Densest packings on the spinel cation lattice that avoid given separations

The infinite spinel cation lattice has sites (1,1,−3), (3,−1,−1) of type A and (0,0,0), (2,2,0), (2,0,2), (0,2,2) of type B, repeated with periods (4,4,0), (4,0,4) and (0,4,4), with metric R² = x² + y² + z². Each site has an occupation n = 0 or 1. Pairs fall into symmetry classes, and no two particles may form a pair of an excluded class.

class | R² | example | pairs per site
1 | 8 | (0,0,0) to (2,2,0), B–B | 2
2 | 11 | (−3,1,1) to (0,0,0), A–B | 4
4 | 24 | (0,0,0) to (4,−2,2), B–B | 4
6 | 32 | (1,−3,1) to (−3,1,1), A–A | 2
6″ | 32 | (0,0,0) to (4,4,0), B–B, a site at its midpoint | 2

Bound the greatest density θ of this hard-core gas, over all configurations, when the excluded classes are {1, 2, 4}, {1, 2, 4, 6} or {1, 2, 4, 6, 6″}.

An inequality that holds in every state of a small cluster can be averaged over all the cluster's symmetry images. That makes it a linear constraint on θ = ⟨n⟩ in any configuration, periodic or not. Below, a, b, c, … are the values on a cluster's sites, in order, and brackets give the classes of their pairs. In terms of the densities on each type of site, θ = (θ_A + 2θ_B)/3.

Excluding {1, 2, 4}.
On the pair a (0,0,0), b (−3,1,1) [types BA; excluded], ⟨(1−a)(1−b)⟩ = 1 − θ_A − θ_B ≥ 0. Hence θ ≤ 2/3.
On (0,0,0), (2,2,0) [types BB; excluded], ⟨(1−a)(1−b)⟩ = 1 − 2θ_B ≥ 0. With the constraints so far, θ ≤ 1/2.
On the triangle a (0,0,0), b (−3,1,1), c (0,2,2) [types BAB; all pairs excluded], only one particle fits, so 1 − θ_A − 2θ_B ≥ 0. With the constraints so far, θ ≤ 1/3.
With particles on type A and vacancies on type B, θ = 1/3 is attained.

Excluding {1, 2, 4, 6}.
On (1,−3,1), (−3,1,1) [types AA; excluded], ⟨(1−a)(1−b)⟩ = 1 − 2θ_A ≥ 0. That gains nothing yet.
On a (−1,−1,−5), b (1,1,−3), c (0,−2,−2), d (−2,0,−2), e (−1,−5,−1), f (−5,−1,−1), g (3,−1,−1), k (−1,3,−1), l (−2,−2,0), m (0,0,0), o (2,2,0), p (1,−3,1), r (−3,1,1), s (5,1,1), t (1,5,1), u (2,0,2), v (0,2,2), w (−1,−1,3), β (1,1,5) [types AABBAAAABBBAAAABBAA], add these lines, whose means follow the arrows:
  −2(b + g + k + p + r + w) → −12θ_A
  −3(c + d + l + o + u + v) − 6m → −24θ_B
  bg + bk + gp + kr + pw + rw − (ab + ep + fr + gs + kt + wβ) → 0, in a further class 3, with R² = 12
Over 272 allowed states the least sum is −6, so 1 − 2θ_A − 4θ_B ≥ 0. With the constraints so far, θ ≤ 1/6.
With particles only where x + y − z ≡ 4 mod 8 (6-site cell, space group R-3m), θ = 1/6 is attained.

Excluding {1, 2, 4, 6, 6″}.
On a cluster of 20 sites, optimized weights (not listed), checked on all 180 allowed states, give 27 − 60θ_A − 124θ_B ≥ 0. With the constraints so far, θ ≤ 3/20.
On a cluster of 21 sites, optimized weights (not listed), checked on all 313 allowed states, give 29 − 86θ_A − 96θ_B ≥ 0. With the constraints so far, θ ≤ 271/1839.
With particles only at (1,1,−3), (6,0,−2), (−1,3,−1), (2,0,2), (−2,0,6), with periods (8,4,−4), (8,−4,4), (4,8,4) (36-site cell, space group P-1), θ = 5/36, which is 187/22068 short.

excluded classes | sites in the largest cluster that the bound uses | upper bound | packing's density | gap relative to that density
{1, 2, 4} | 3 | 1/3 | 1/3 | 0
{1, 2, 4, 6} | 19 | 1/6 | 1/6 | 0
{1, 2, 4, 6, 6″} | 21 | 271/1839 | 5/36 | 6.1%